Two qubits with YY coupling, and one mode with anisotropic coupling

With Pauli matrices X, Y, Z and an untruncated oscillator a, in units of a's quantum,
H = 1.5(Z₁ + Z₂) − 0.25Y₁Y₂ + a†a + [(0.6X₂ + 0.3iY₂)a† + h.c.].
Bound the ground energy E from below, by sums of squares and by constraints on the ground state's moments.

Bounds are rounded outwards (lower ones down, upper ones up). Gaps and percentages come from the printed numbers, unless stated otherwise.

H is real and commutes with Z₁Z₂(−1)^(a†a). A Ritz state with up to 6 quanta gives E ≤ −3.20767158, which is S ≈ 0.197 below the uncoupled level at −3.0104. Dropping the square A†A with A = 0.6X₂ + 0.3iY₂ + a leaves −0.45 + 1.5Z₁ + 1.86Z₂ − 0.25Y₁Y₂, so E ≥ −3.8193, a gap of 3.1 S.

Any other squares A†A may be dropped too, if what remains acts on the qubits alone. Letting A combine a, a† and qubit operators of the same symmetry gives −3.2240, closing 97% of that gap. Further terms in A, the best pair first, with the runners-up in brackets:
Z₁Z₂a and Z₁Z₂a†: −3.20794, 99.96% closed (in their place, the pair with Z₂a would reach about −3.20794 and that with X₁X₂a −3.22234).

Pruned and rounded, such a certificate is H = R + Σ Qᵢⱼvᵢ†vⱼ, with Q positive semidefinite and given by its lower triangle:
v = (X₁, iY₁, X₂, X₁Z₂, iY₁Z₂, Z₁X₂, iZ₁Y₂, a, Z₁Z₂a, Z₁Z₂a†),
Q = [0.189; −0.183, 0.184; −0.014, −0.006, 0.257; 0.059, −0.057, −0.005, 0.186; −0.058, 0.057, −0.017, −0.183, 0.185; 0.038, 0.003, 0.017, −0.005, 0.003, 0.545; −0.073, 0.009, 0.23, −0.024, 0.004, −0.519, 0.794; −0.004, 0.003, 0.116, 0.006, −0.015, 0, 0.017, 0.378; −0.01, −0.003, 0.075, −0.011, 0.004, 0.055, 0.142, 0, 0.465; −0.025, −0.003, 0.092, −0.008, 0, −0.245, 0.342, 0, 0, 0.157].
Expanding reproduces H's terms with oscillators, here up to adjoints:
X₂a: 0.116 + 0.142 + 0.342 = 0.6
iY₂a: −0.055 − 0.245 = −0.3
a†a: 0.378 + 0.465 + 0.157 = 1
X₁a: −0.004 + 0.004 = 0
iY₁a: −0.003 + 0.011 − 0.008 = 0
X₁Z₂a: −0.003 − 0.003 + 0.006 = 0
iY₁Z₂a: 0.01 − 0.025 + 0.015 = 0
iZ₁Y₂a: −0.075 + 0.092 − 0.017 = 0
What remains is R = −2.497 + 0.734Z₁ + 0.23Z₂ + 0.014X₁X₂ − 0.06Y₁Y₂ + 0.23Z₁Z₂, whose lowest eigenvalue gives E ≥ −3.234. This short version closes 96% of the first gap.

Allowing every A that is linear in the oscillator is the same as minimizing ⟨H⟩ over moments of degree 2 with all ⟨A†A⟩ ≥ 0, and gives −3.20791. An eigenstate also has ⟨[H, O]⟩ = 0, which that optimum violates. Of the most violated cases, these four gain most, with shares from unrounded bounds:
[H, X₁a] = −0.6X₁X₂ − 0.3iX₁Y₂ − X₁a + 3iY₁a + 0.5iZ₁Y₂a has the mean −0.0047. Imposed alone, it closes 3.0% of what is left.
[H, iY₁a] = −0.6iY₁X₂ + 0.3Y₁Y₂ + 3X₁a − iY₁a has the mean 0.0051. Imposed alone, it closes 2.8% of what is left.
[H, Z₁X₂a] = −0.6Z₁ + 0.3Z₁Z₂ − Z₁X₂a + 3iZ₁Y₂a − 0.6(Z₁Z₂a² − Z₁Z₂a†a) has the mean −0.0048. Imposed alone, it closes 2.7% of what is left.
[H, X₁Z₂a] = −0.3X₁X₂ − 0.6iX₁Y₂ − X₁Z₂a + 3iY₁Z₂a + 0.6(X₁X₂a² − X₁X₂a†a) − 1.2i(X₁Y₂a² + X₁Y₂a†a) has the mean −0.0051. Imposed alone, it closes 2.6% of what is left.
A ground state has ⟨O†[H, O]⟩ ≥ 0 as well, since O cannot lower its energy. One case limits the fourth moment:
O = a²: ⟨1.2X₂a†²a + 0.6iY₂a†²a + 2a†²a²⟩ ≤ 0.

In the table O runs over the products whose commutator fits the degree, and ⟨Oᵢ†[H, Oⱼ]⟩ is a positive matrix.
constraints | moments | lower bound | gap/S | time
degree 2: squares | 27 | −3.20791 | 0.0012 | 20 ms
and [H, O] | 27 | −3.207713 | 2.1e-4 | 20 ms
and O†[H, O] | 27 | −3.20767163 | 2.5e-7 | 40 ms
degree 4: squares alone | 65 | −3.20791 | 0.0012 | 60 ms
and O†[H, O] for O = a² | 65 | −3.20767191 | 1.7e-6 | 50 ms
and [H, O] | 65 | −3.20767166 | 4.1e-7 | 60 ms
and O†[H, O] | 65 | −3.20767159* | 5.1e-8 | 0.1 s
*Proved, but the solver was too inaccurate to tell whether these constraints give more.
Squares of degree 4 alone gain nothing, as their quartic terms cannot cancel. The solver's residuals are bounded with the ground state's ‖aᵏψ‖ ≤ 0.9ᵏ, which follows from taking those powers for O. Maximizing ⟨H⟩ under the last row's constraints gives E ≤ −3.2076715 with no trial state.

With ⟨H⟩ held below the Ritz bound, the sixth row encloses these moments of the equal mixture of ground states:
moment | first row's optimum (uncertified) | proved
⟨Z₁⟩ | −0.997 | [−0.9968, −0.9967]
⟨Z₂⟩ | −0.905 | [−0.9050, −0.9049]
⟨Y₁Y₂⟩ | 0.080 | [0.0798, 0.0799]
⟨X₂a⟩ | −0.226 | [−0.2247, −0.2246]
⟨iY₂a⟩ | 0.195 | [0.1949, 0.1950]
⟨a²⟩ | 0.077 | [0.0763, 0.0764]
⟨a†a⟩ | 0.052 | [0.0514, 0.0516]